Delsarte–Yudin bounds for 37 particles on the sphere S² with the Riesz repulsion 1/r⁶

N = 37 classical particles lie on the unit sphere in ℝ³, and r is the chord between two. The energy E sums 1/r⁶ over all 666 pairs, and E₀ is its minimum.

Bounds are rounded outwards (lower ones down, upper ones up). Gaps come from the printed bounds.

With t = x·y = 1 − r²/2, a pair has f(t) = 1/(2 − 2t)³. The zonal polynomials of S² are P₁ = t, P₂ = (3t² − 1)/2, P₃ = (5t³ − 3t)/2, P₄ = (35t⁴ − 30t² + 3)/8, P₅ = (63t⁵ − 70t³ + 15t)/8, P₆ = (231t⁶ − 315t⁴ + 105t² − 5)/16, … By the addition theorem, each structure factor S_k = 1 + (2/37) Σ_pairs P_k(t) is a sum of squares. For h = Σ c_k P_k,
E = 684.5 c₀ − 18.5 h(1) + Σ_pairs (f − h) + 18.5 Σ_(k≥1) c_k S_k,
so E₀ ≥ 684.5 c₀ − 18.5 h(1) if h ≤ f and c₁, c₂, … ≥ 0.

Where should h touch f? The uniform moments are ⟨t^j⟩ = 0, 1/3, 0, 1/5, 0, 1/7, 0, 1/9, 0, … If S₁ to S_m vanished, a particle's 36 partners would have Σ t^j = 37⟨t^j⟩ − 1 = −1, 34/3, −1, 32/5, −1, 30/7, −1, 28/9, −1, … up to j = m. Rule m, the Gauss or Radau quadrature for these sums, puts w partners at each root t of a polynomial. As f's derivatives are nonnegative, its Hermite interpolant there is an h ≤ f. Each has c_k ≥ 0, and proves E₀ ≥ 18.5 Σ w f. The last column is the rule's own 1 + Σ w P_(m+1)(t), which no real configuration can make negative. The table skips some m, and its entries are calculated from the unrounded t and w.
m | polynomial | t (w) | f(t) | lower bound | S_(m+1)
1 | 36t + 1 | −1/36 (36) | 0.1151 | 76 | −17
2 | (t + 1)(105t − 31) | −1 (8.98), 0.295 (27.02) | 0.01563, 0.3571 | 181 | −18
3 | 99t² + 6t − 31 | −0.591 (17.92), 0.530 (18.08) | 0.03106, 1.205 | 413 | −12
4 | (t + 1)(155t² − 50t − 31) | −1 (3.97), −0.314 (18.33), 0.637 (13.7) | 0.01563, 0.05508, 2.607 | 680 | −13
5 | 140t³ + 15t² − 78t − 3 | −0.783 (9.88), −0.038 (15.84), 0.715 (10.28) | 0.02204, 0.1117, 5.374 | 1058 | −9.2
7 | 735t⁴ + 140t³ − 570t² − 60t + 51 | −0.869 (6.07), −0.377 (11.41), 0.270 (11.57), 0.786 (6.94) | 0.01914, 0.04789, 0.3209, 12.70 | 1712 | −6.2
8 | (t + 1)(1071t⁴ − 196t³ − 714t² + 84t + 51) | −1 (1.37), −0.742 (7.64), −0.228 (10.77), 0.352 (10.05), 0.801 (6.18) | 0.01563, 0.02366, 0.06753, 0.4594, 15.76 | 1904 | −4.7
9 | 756t⁵ + 315t⁴ − 700t³ − 210t² + 120t + 15 | −0.919 (3.81), −0.596 (7.83), −0.112 (9.67), 0.402 (8.89), 0.808 (5.79) | 0.01770, 0.03074, 0.09100, 0.5844, 17.57 | 1999 | −0.82
10 | (t + 1)(1617t⁵ + 525t⁴ − 1470t³ − 350t² + 245t + 25) | −1 (0.51), −0.882 (4.01), −0.564 (7.59), −0.094 (9.4), 0.407 (8.74), 0.808 (5.75) | 0.01563, 0.01876, 0.03268, 0.09534, 0.6002, 17.73 | 2007 | 7.3
At m = 11, the rule has a root outside (−1, 1). Rule 10 has S₁₂ = 6.0, S₁₃ = −5.3, S₁₄ = 1.0, S₁₅ = −0.18, S₁₆ = 0.65.

For an explicit h of degree 5, round the nodes to −0.8, −0.8, 0, 0, 0.7, 0.7 (doubled where h is tangent). Calculated unrounded and shown to 4 decimals, f's divided differences are
order 0: 0.0214, 0.0214, 0.125, 0.125, 4.6296, 4.6296
order 1: 0.0357, 0.1295, 0.375, 6.4352, 46.2963
order 2: 0.1172, 0.3069, 8.6574, 56.9444
order 3: 0.2372, 5.567, 68.9815
order 4: 3.5532, 42.2763
order 5: 25.8154
h = 0.0214 + 0.0357(t + 0.8) + 0.1172(t + 0.8)² + 0.2372(t + 0.8)²t + 3.5532(t + 0.8)²t² + 25.8154(t + 0.8)²t²(t − 0.7)
= 0.125 + 0.375t − 8.7946t² − 6.4691t³ + 26.7871t⁴ + 25.8154t⁵
= 2.5509 + 7.5573 P₁ + 9.4438 P₂ + 8.8859 P₃ + 6.1228 P₄ + 3.2781 P₅.
Here f − h = (t + 0.8)²t²(t − 0.7)² f⁽⁶⁾(ξ)/720 ≥ 0, h(1) = 37.8388 and E₀ ≥ 1046.

Rule 10 violates S₁₃ ≥ 0. Linear programs go further, with h ≤ f proved in interval arithmetic.
degree | k > 10 held at S_k ≈ 0 | nearest shells t (w) with w ≥ 0.01, uncertified | lower bound | next S_k ≤ −0.002 (k ≤ 30) | seconds
13 | 13 | −0.065 (8.3), 0.411 (8.59), 0.809 (5.74) | 2010 | S₁₄ = −2.1 | 0.07
14 | 13, 14 | −0.018 (6.02), 0.414 (8.44), 0.809 (5.72) | 2012 | S₁₅ = −3.4 | 0.1
15 | 13, 14, 15 | 0.174 (3.11), 0.435 (7.35), 0.81 (5.65) | 2025.2 | S₁₆ = −1.5 | 0.1
16 | 13, 14, 15, 16 | 0.239 (3.32), 0.445 (6.62), 0.81 (5.64) | 2026.8 | S₁₇ = −2.3 | 0.1
30 | 13, 14, 15, 16, 17, 26, 28 | 0.333 (5.24), 0.484 (4.05), 0.811 (5.58) | 2034.8 | – | 0.1

The best of 1000 numerical descents has, numerically, the point group C2, 19 kinds of site and the Delaunay coordinations 5 (×12), 6 (×25), with t from −0.988 to 0.843. Its verified energy gives 2034.8 ≤ E₀ ≤ 2124.5. Relative to the upper bound, the gap is 96% at degree 1, 91% at 2, 81% at 3, 68% at 4, 50% at 5, 19% at 7, 10% at 8, 5.9% at 9, 5.5% at 10, 5.4% at 13, 5.3% at 14, 4.7% at 15, 4.6% at 16 and 4.2% at 30.

Of the remaining gap of 89.7, Σ (f − h) supplies 61.8% (all shares are uncertified, and from unrounded values). Here the trial's pairs are assigned to the relaxed optimum's nearest shell in t, for the first 7 of 9:
r | partners, relaxed | partners, trial | share of gap
0.615 | 5.58 | 5.68 | 52.4%
1.016 | 4.05 | 4.05 | 2.7%
1.155 | 5.24 | 5.35 | 0.4%
1.448 | 4.85 | 3.46 | 0.1%
1.493 | 1.56 | 2.54 | under 0.1%
1.588 | 3.82 | 4.11 | 0.2%
1.781 | 5.68 | 5.03 | 1.0%
The S_k supply 38.2%, with 12.7% from those that the next table leaves out. Forbidding P_k at degree 30 adds the last column to the relative gap. A 0 means zero within the solvers' tolerance.
k | c_k | relaxed S_k | trial S_k | share of gap | loss
1 | 23.9 | 0 | 1.4×10⁻⁵ | under 0.1% | 95%
2 | 33.4 | 0 | 0.00059 | 0.4% | 91%
6 | 20.2 | 0 | 0.013 | 5.5% | 39%
7 | 12.7 | 0 | 0.024 | 6.4% | 25%
8 | 6.02 | 0 | 0.027 | 3.3% | 13%
9 | 2.32 | 0 | 0.048 | 2.3% | 4.8%
10 | 0 | 0.81 | 1.6 | 0% | 0
11 | 0 | 7.1 | 5.8 | 0% | 0
12 | 0 | 1.7 | 1.3 | 0% | 0
13 | 0.790 | 0 | 0.46 | 7.6% | 0.87%

No slack term can exceed the gap, so a ground state has every r ≥ 0.42 (by interval bounds on the last f − h; the trial's least is 0.561) and S₁ ≤ 89.7/(18.5c₁) ≤ 0.21, or |Σx| ≤ 2.8.